Magnetization steps of spins 1/2 on a sawtooth ring of 5 triangles

All 10 sites have spin s = 1/2. H = Σ J Sᵢ·Sⱼ over 15 bonds:
J = 3 on 1–2, 1–10, 2–3, 3–4, 4–5, 5–6, 6–7, 7–8, 8–9, 9–10
J = 1 on 1–3, 1–9, 3–5, 5–7, 7–9
Bound the lowest energy E(S) of each total spin. With M the total Sᶻ, which M are provably the ground state's in H − hM?

Bounds on E(S) are rounded outwards (lower ones down, upper ones up). Gaps, steps and percentages come from the printed numbers.

The polarized state has E(5) = 10×0.75 + 5×0.25 = 8.75. A magnon Σ uᵢS⁻ᵢ lowers this by ε if εuᵢ = Σⱼ J sⱼ(uᵢ − uⱼ). Here Σⱼ J sⱼ is 4 on {1,3,5,7,9} and 3 on {2,4,6,8,10}, which leads to ε(ε − 6)(ε⁴ − (29/2)ε³ + 71ε² − (525/4)ε + 1125/16)² = 0. The largest ε is 6. Magnons are bosons whose hard cores and SᶻSᶻ repulsion (J > 0) only raise the energy, so E(5 − k) ≥ 8.75 − 6k, and ε is the saturation field. A mode with this ε has u = 1 on {1,3,5,7,9} and −1 on {2,4,6,8,10}.

For S = 2, split H − 4M into solvable pieces, whose minima add up to a lower bound. S(A) sums the spins on the sites A, and a ⊗ b → c gives the sizes of two spins and of their sum. M′ is a piece's own M:
  2 S₁·S₂ − 2M′ is least at 1/2 ⊗ 1/2 → 0: 2×(−0.75) − 2×0 = −1.5; likewise S₁·S₁₀, S₂·S₃, S₃·S₄, S₄·S₅, S₅·S₆, S₆·S₇, S₇·S₈, S₈·S₉ and S₉·S₁₀
  0.5 S(1,2,3)² is least at spin 1/2: 0.5×0.75 = 0.375; likewise S(1,9,10)², S(3,4,5)², S(5,6,7)² and S(7,8,9)²
Bonds in several pieces get their full J: 2 + 1 = 3 on 1–2 (and bonds equivalent by symmetry). The pieces' fields total 2×2 = 4 on every site. Subtract the squares' s(s+1) terms, 5.625. The sum is −10×1.5 + 5×0.375 − 5.625 = −18.75, so at M = S, E(S) ≥ −18.75 + 4S.

A moment bound minimizes ⟨H⟩ requiring only ⟨O†O⟩ ≥ 0 for spin polynomials O of a given degree (at degree 3, scalars and vectors on connected sites), and that S² acts as S(S+1) in the moments used. From degree 2 it also uses two facts about a sector's lowest state: ⟨[H, Sᵢ·Sⱼ×Sₖ]⟩ = 0, and ⟨[O, [H, O]]⟩ ≥ 0 for O = Σ c Sᵢ·Sⱼ. At S = 2 the sizes are 7 (<0.1 s), 81 (<0.1 s) and 237 (0.2 s) moments. Certified bounds on E(S), with the pieces retuned for each S:
S | multiplets | magnons ≥ | pieces ≥ | degree 1 ≥ | degree 2 ≥ | degree 3 ≥ | trial ≤
4 | 9 | 2.750 | 2.250 | −6.751 | 2.534 | 2.749 | 2.750
3 | 35 | −3.250 | −4.250 | −11.551 | −3.396 | −3.104 | −3.072
2 | 75 | −9.250 | −10.750 | −15.151 | −8.439 | −8.173 | −8.113
1 | 90 | −15.250 | −13.750 | −17.551 | −11.563 | −11.473 | −11.459
0 | 42 | −21.250 | −13.750 | −18.751 | −12.628 | −12.628 | −12.627

Relative to the spectrum's width, about 8.75 + 12.627 = 21.377, the worst gaps to the trial energies are 40% for magnons (at S = 0), 12% for pieces (at S = 2), 44% for degree 1 (at S = 4), 1.5% for degree 2 (at S = 2) and 0.28% for degree 3 (at S = 2).

M = S is lowest wherever its trial energy − hS is below the lower bound − hS′ of every other spin S′. That proves these steps below saturation:
  M = 0 between h = 0 and −11.473 + 12.627 = 1.154
  M = 1 between h = −11.459 + 12.628 = 1.169 and −8.173 + 11.459 = 3.286
  M = 2 between h = −8.113 + 11.473 = 3.36 and −3.104 + 8.113 = 5.009
  M = 3 between h = −3.072 + 8.173 = 5.101 and 2.75 + 3.072 = 5.822
  M = 4 between h = 2.75 + 3.104 = 5.854 and 8.75 − 2.75 = 6
The widest of these, at 1/5 of the full M, spans 35% of the saturation field.